Cutting a C₁₁H₁₁ radical with one square into fragments: lower bounds in the Hubbard model

The molecule is C₁₁H₁₁, with the SMILES [CH2]C(=C)C1=C(C=C)C(C=C)=C1. Its 11 carbons, numbered in that order, have one π orbital each, and the 11 bonds are 1–2–3, 4–5–6–7, 8–9–10, 2–4, 4–11, 5–8 and 8–11. The Hamiltonian is H = −t Σ hᵢⱼ + U Σ nᵢ↑nᵢ↓, where hᵢⱼ = Σσ (c†ᵢσ cⱼσ + h.c.) hops along a bond. Here t = 1 and U = 3, so energies are in units of t.

We bound E₀, the lowest energy of this finite lattice model with 11 π electrons, using interacting pieces of at most six atoms.

Bounds are rounded outwards (lower ones down, upper ones up), unless marked “about”. Gaps and percentages come from the printed numbers.

From above, the best determinant found gives −6.185 and a Lanczos vector of spin 1/2 over 213,444 determinants gives E₀ ≤ −7.028, with a hopping energy of −10.8. For a lower bound, put xᵢ = nᵢ − 1 and qᵢ = xᵢ²/2. Since Σxᵢ = 0, the on-site terms equal 3Σqᵢ. If H is cut into pieces, E₀ is at least the sum of their lowest eigenvalues, each taken over all electron numbers N and spins S (Anderson's bound).

Start with the bonds. Each term is shared equally among those of the 11 pieces that contain it. Like pieces share a row.

piece | how many | N, S | energy ≥
−h₁₂ + 3q₁ + q₂ | 2 | 2, 0 | −1.2361
−h₂₄ + q₂ + q₄ | 3 | 2, 0 | −1.5616
−h₄,₁₁ + q₄ + (3/2)q₁₁ | 4 | 2, 0 | −1.4704
−h₆₇ + (3/2)q₆ + 3q₇ | 2 | 2, 0 | −1.1697

So E₀ ≥ −2×1.2361 − 3×1.5616 − 4×1.4704 − 2×1.1697 = −15.3780. The pieces' ground states disagree: ⟨q₂⟩ is 0.138 in {1, 2} but 0.189 in {2, 4} (the symmetry-averaged trial state has 0.152). Moving a little of a term to the piece where it contributes the higher energy raises the sum.

The next table tunes the shares, then adds a free-electron piece that spans the whole graph (its minimum is −Σ|one-electron levels|), and then lets overlapping pieces trade terms Sᵢ·Sⱼ, xᵢxⱼ and longer hops that cancel in the sum. A piece that lies inside a larger one is dropped. A linking piece is a bond that those rings miss, with its neighbours if that makes at most six.

pieces | how many | atoms in each | equal | tuned | free piece | trades | gap/hopping energy | seconds
bonds | 11 | 2 | −15.378 | −15.247 | −10.569 | −10.569 | 33% | 1.4
stars (an atom and its neighbours) | 7 | 3–4 | −9.182 | −8.217 | −8.106 | −8.069 | 9.6% | 2.3
connected triples | 15 | 3 | −10.598 | −9.660 | −8.923 | −8.871 | 17% | 3.2
squares with linking pieces | 4 | 4–6 | −8.162 | −7.675 | −7.675 | −7.595 | 5.3% | 7.6
connected sets of four | 21 | 4 | −10.586 | −7.927 | −7.927 | −7.780 | 7.0% | 15
bonds with all their neighbours | 5 | 5–6 | −9.018 | −7.507 | −7.507 | −7.414 | 3.6% | 24

For the bonds with all their neighbours, the three steps remove 76%, 0% and 5% of the equal shares' gap. Without the free piece, the tuned bonds do worse than simply dropping U, which gives about −12.48.

Here is a whole certificate on the bonds with all their neighbours, with the shares from the column “tuned” rounded. A piece's slack is its mean in the trial state less its bound.

piece | copies | N, S | energy ≥ | slack
−(h₁₂ + h₂₃) − 0.9h₂₄ − 0.15(h₄₅ + h₄,₁₁) + 3(q₁ + q₃) + 3.1q₂ + 1.3q₄ | 1 | tie, 5 to 7 electrons | −2.104 | 0.092
−0.1(h₂₄ + h₅₆) − 0.35(h₄₅ + h₄,₁₁) − 0.25(h₅₈ + h₈,₁₁) − 0.1q₂ + q₄ + 0.95q₅ − 0.05q₆ + 0.35q₈ + 1.1q₁₁ | 1 | 6, 0 | −0.872 | 0.099
−0.05(h₄₅ + h₅₈) − 0.75h₅₆ − h₆₇ + 0.45q₅ + 3.2q₆ + 3q₇ | 1 | tie, 4 to 6 electrons | −1.426 | 0.063
−0.45h₄₅ − 0.5h₄,₁₁ − 0.15h₅₆ − 0.6h₅₈ − 0.2h₈₉ − 0.65h₈,₁₁ + 0.7q₄ + 1.6q₅ − 0.15q₆ + 1.7q₈ − 0.05q₉ + 1.85q₁₁ | 1 | 6, 0 | −1.616 | 0.170
−0.1(h₅₈ + h₈,₁₁) − 0.8h₈₉ − h₉,₁₀ + 0.95q₈ + 3.05q₉ + 3q₁₀ + 0.05q₁₁ | 1 | 5, 1/2 | −1.511 | 0.076

So E₀ ≥ −2.104 − 0.872 − 1.426 − 1.616 − 1.511 = −7.529. The slacks add up to 0.500, which is this certificate's gap up to rounding, and 34% of that lies in the piece on {4, 5, 6, 8, 9, 11}. The best entry in the table of all the cuts gives −7.414 ≤ E₀ ≤ −7.028.